Frustrating spins 1 on a 9-site fragment of the body-centred cubic lattice

All 9 sites have spin s = 1. H = Σ J Sᵢ·Sⱼ over 12 bonds:
J = 1 on 1–2, 2–4, 2–5, 2–6
J = −1 on 1–3, 3–7, 4–8, 8–9
J = x on 3–5, 3–6, 5–8, 6–8
As x rises from 0, bound the first point x* at which the ground state's total spin changes.

Bounds are rounded outwards (lower ones down, upper ones up), and the intercepts and slopes of the states' lines are rounded up. Percentages come from the printed bounds.

Write H = A + xB. For x ≤ 0, Lieb–Mattis applies to the sublattices {1,3…9} and {2}, of spins 8×1 = 8 and 1, so S = 7. Let E be the lowest energy with S = 7, and F that of the other 9 sectors. Certified diagonalization (0.5 s) gives, at x = 0:
S | multiplets | energy ≥ | slope ⟨B⟩ ≤
3 | 672 | −8.074 | 0.942
4 | 468 | −8.305 | 1.699
5 | 258 | −8.521 | 2.429
6 | 111 | −8.723 | 3.135
7 | 36 | −8.914 | 3.817
8 | 8 | −4.928 | 3.836
9 | 1 | −0.001 | 4.001
The 3 sectors left out have energy ≥ −7.823.

Split B into solvable pieces, with S(…) summing spins:
  S(3,8)·S(5,6) ≥ −2×(2 + 1) = −6
So B ≥ −6. By Weyl, F ≥ −8.723 − 6x while E's state at x = 0 gives E ≤ −8.913 + 3.817x, so x* ≥ 0.19/9.817 ≥ 0.0193.

E and F are concave, so they lie above their chords and below their states' lines ⟨A⟩ + x⟨B⟩. The spin holds while one of E's lines is under F's chords, and has changed once one of F's lines is under E's chords. A coarse scan first finds the spin changed at x = 0.5, so start there.
x = 0.5: E ≥ −7.072 with line −8.803 + 3.465x, and F ≥ −9.094 (S = 4) with line −6.93 − 4.326x.
  −8.913 + 3.817x minus F's chord is −0.19 at 0 and 2.0895 at 0.5, so x* ≥ 0.5×0.19/2.2795 ≥ 0.041.
  −6.93 − 4.326x minus E's chord is 1.984 at 0 and −2.021 at 0.5, so x* ≤ 0.5×1.984/4.005 ≤ 0.25.
x = 0.1: E ≥ −8.534 with line −8.911 + 3.781x, and F ≥ −8.414 (S = 6) with line −8.717 + 3.039x.
  [0, 0.1] is safe: at worst, at 0.1, −8.532 < −8.414.
  −8.911 + 3.781x minus F's chord is −0.1189 at 0.1 and 2.0735 at 0.5, so x* ≥ 0.1 + 0.4×0.1189/2.1924 ≥ 0.12.
x = 0.3: E ≥ −7.788 with line −8.889 + 3.672x, and F ≥ −8.396 (S = 5) with line −7.691 − 2.344x.
  −8.911 + 3.781x minus F's chord is −0.1189 at 0.1 and 0.6193 at 0.3, so x* ≥ 0.1 + 0.2×0.1189/0.7382 ≥ 0.132.
  −7.691 − 2.344x minus E's chord is 0.6086 at 0.1 and −0.6062 at 0.3, so x* ≤ 0.1 + 0.2×0.6086/1.2148 ≤ 0.201.
x = 0.15: E ≥ −8.346 with line −8.909 + 3.76x, and F ≥ −8.279 (S = 6) with line −8.372 + 0.625x.
  [0.1, 0.15] is safe: at worst, at 0.15, −8.345 < −8.279.
  −8.909 + 3.76x minus F's chord is −0.066 at 0.15 and 0.615 at 0.3, so x* ≥ 0.15 + 0.15×0.066/0.681 ≥ 0.1645.
  −8.372 + 0.625x minus E's chord is 0.06775 at 0.15 and −0.3965 at 0.3, so x* ≤ 0.15 + 0.15×0.06775/0.46425 ≤ 0.1719.
x = 0.175: E ≥ −8.2516 with line −8.9072 + 3.7471x, and F ≥ −8.2646 (S = 6) with line −8.3581 + 0.5353x.
  −8.9072 + 3.7471x minus F's chord is −0.066135 at 0.15 and 0.0131425 at 0.175, so x* ≥ 0.15 + 0.025×0.066135/0.0792775 ≥ 0.1708.
  −8.3581 + 0.5353x minus E's chord is 0.068195 at 0.15 and −0.0128225 at 0.175, so x* ≤ 0.15 + 0.025×0.068195/0.0810175 ≤ 0.1711.

So 0.1708 ≤ x* ≤ 0.1711. The width is 0.18% of the lower end, and Weyl's bound reached 11% of that end. To first order in x, S = 6 would cross at (−8.723 + 8.914)/(3.817 − 3.135) ≈ 0.280. Classical spins start to cant near 0.167. Further diagonalization finds a ground state with S = 6 at x = 0.172; S = 4 at x = 0.5 and 1; S = 3 at x = 1.5, 2, 3, 5 and 10.